Quantum free energy of two trapped particles with a double-well bond at T = 1

With ħ and Boltzmann's constant 1, H = (p_x² + p_y²)/2 + V on the whole plane, and V = (1/2)x² + (1/2)y² − (x − y)² + (1/2)(x − y)⁴. Bound F = −T ln Z, where Z = tr e^(−H/T).

Bounds are rounded outwards (lower ones down, upper ones up), and the gaps between them come from the printed numbers, unless stated otherwise.

Expanded, V = (1/2)x⁴ − 2x³y + 3x²y² − 2xy³ + (1/2)y⁴ − (1/2)x² + 2xy − (1/2)y².

Take a Gaussian state centred at 0 with covariances [7/10, 2/5; 2/5, 7/10] in position and [6/5, −1/5; −1/5, 6/5] in momentum. By Wick, ⟨x⁴⟩ = 147/100, ⟨x³y⟩ = 21/25, ⟨x²y²⟩ = 81/100, ⟨xy³⟩ = 21/25, ⟨y⁴⟩ = 147/100, ⟨x²⟩ = 7/10, ⟨xy⟩ = 2/5 and ⟨y²⟩ = 7/10, so ⟨H⟩ = 6/5 + 147/200 − 42/25 + 243/100 − 42/25 + 147/200 − 7/20 + 4/5 − 7/20 = 46/25. The covariances' product has eigenvalues (n + ½)² = 21/50, 11/10, and those Bose occupations give the entropy S = Σ[(n + 1)ln(n + 1) − n ln n] ≈ 1.4482. Any state has ⟨H⟩ − TS ≥ F (Gibbs–Bogoliubov), so F ≤ 0.3918.

Oscillator states |n,m⟩ of frequencies 7/4 and 7/4 have ⟨H⟩ = (12/49)n² + (48/49)nm + (12/49)m² + (519/392)n + (519/392)m + 423/392, whose lowest values are 1.079, 2.648, 2.648, 4.707, 4.707, 5.196. By Peierls's inequality their Boltzmann factors sum to at most Z, so all those with n, m ≤ 17 together give F ≤ 0.6790.

From below, V = (3/4)x² − (1/2)xy + (3/4)y² − 25/32 + P with P = (1/2)(x² − 2xy + y² − 5/4)² ≥ 0. Dropping P lowers every level, and leaves a harmonic well with floor −25/32, Hessian [3/2, −1/2; −1/2, 3/2] and ω² = 1, 2. The floor plus Σ T ln(2 sinh(ω/2T)), about −0.7813 + 0.0413 + 0.4286, gives F ≥ −0.3114.

Golden–Thompson, tr e^(A+B) ≤ tr e^A e^B, puts F above its classical value: Z ≤ (T/2π) ∫e^(−V/T). The first factor is 0.15915, and interval arithmetic puts the integral at most 6.0112, so F ≥ 0.0442.

Jensen's inequality for paths about their centroid (Feynman–Hibbs) smears V with variance 1/(12T) = 1/12 into (1/2)x⁴ − 2x³y + 3x²y² − 2xy³ + (1/2)y⁴ + xy − 1/24. The same formula then bounds Z from below, with an integral of at least 4.5295, so F ≤ 0.3273.

Another split, picked for its gap in a larger basis, is V = (5/2)x² − 4xy + (5/2)y² − 9/2 + P with P = (1/2)(x² − 2xy + y² − 3)². Now keep P, and let Π project on the harmonic well's states of few quanta. The levels of ΠHΠ bound F from above. Replacing P by the smaller PΠ(ΠPΠ)⁻¹ΠP (Bazley–Fox) bounds it from below, and changes only finitely many harmonic levels, so the rest sum exactly. Gaps are relative to the estimated mean energy above V's minimum, Δ ≈ 2.13.
quanta | states | F ≥ | F ≤ | gap/Δ | time
1 | 3 | −1.297 | 0.725 | 95% | <0.01 s
2 | 6 | −0.598 | 0.468 | 50% | <0.01 s
4 | 15 | 0.121 | 0.332 | 9.9% | <0.01 s
6 | 28 | 0.276 | 0.309 | 1.5% | <0.01 s
8 | 45 | 0.2995 | 0.3043 | 0.23% | 0.01 s
12 | 91 | 0.303251 | 0.303347 | 0.0045% | 0.03 s
16 | 153 | 0.3033199 | 0.3033220 | 9.9×10⁻⁵% | 0.1 s
22 | 276 | 0.3033212 | 0.3033213 | 4.7×10⁻⁶% | 0.4 s
With 28 states the first levels lie in [0.9520, 0.9524], [1.951, 1.955], [2.590, 2.594], [2.951, 2.955], [3.590, 3.594], [3.950, 3.956]. With the first split, 45 states would leave an unrounded gap of 0.79% of Δ. That split's harmonic bound beats the first row's lower bound.

These are the bounds on F over a range of temperatures, with each simple method's parameters chosen anew.
T | harmonic: F ≥ | classical: F ≥ | 276 states | Gaussian: F ≤ | Peierls: F ≤ | Hibbs: F ≤
2 | −2.717 | −2.028 | [−1.845, −1.844] | −1.668 | −0.894 | −1.837
1 | −0.312 | 0.044 | [0.303, 0.304] | 0.392 | 0.679 | 0.328
1/2 | 0.361 | 0.498 | [0.860, 0.861] | 0.914 | 1.035 | 0.932
1/4 | 0.490 | 0.433 | [0.947, 0.948] | 0.992 | 1.073 | 1.240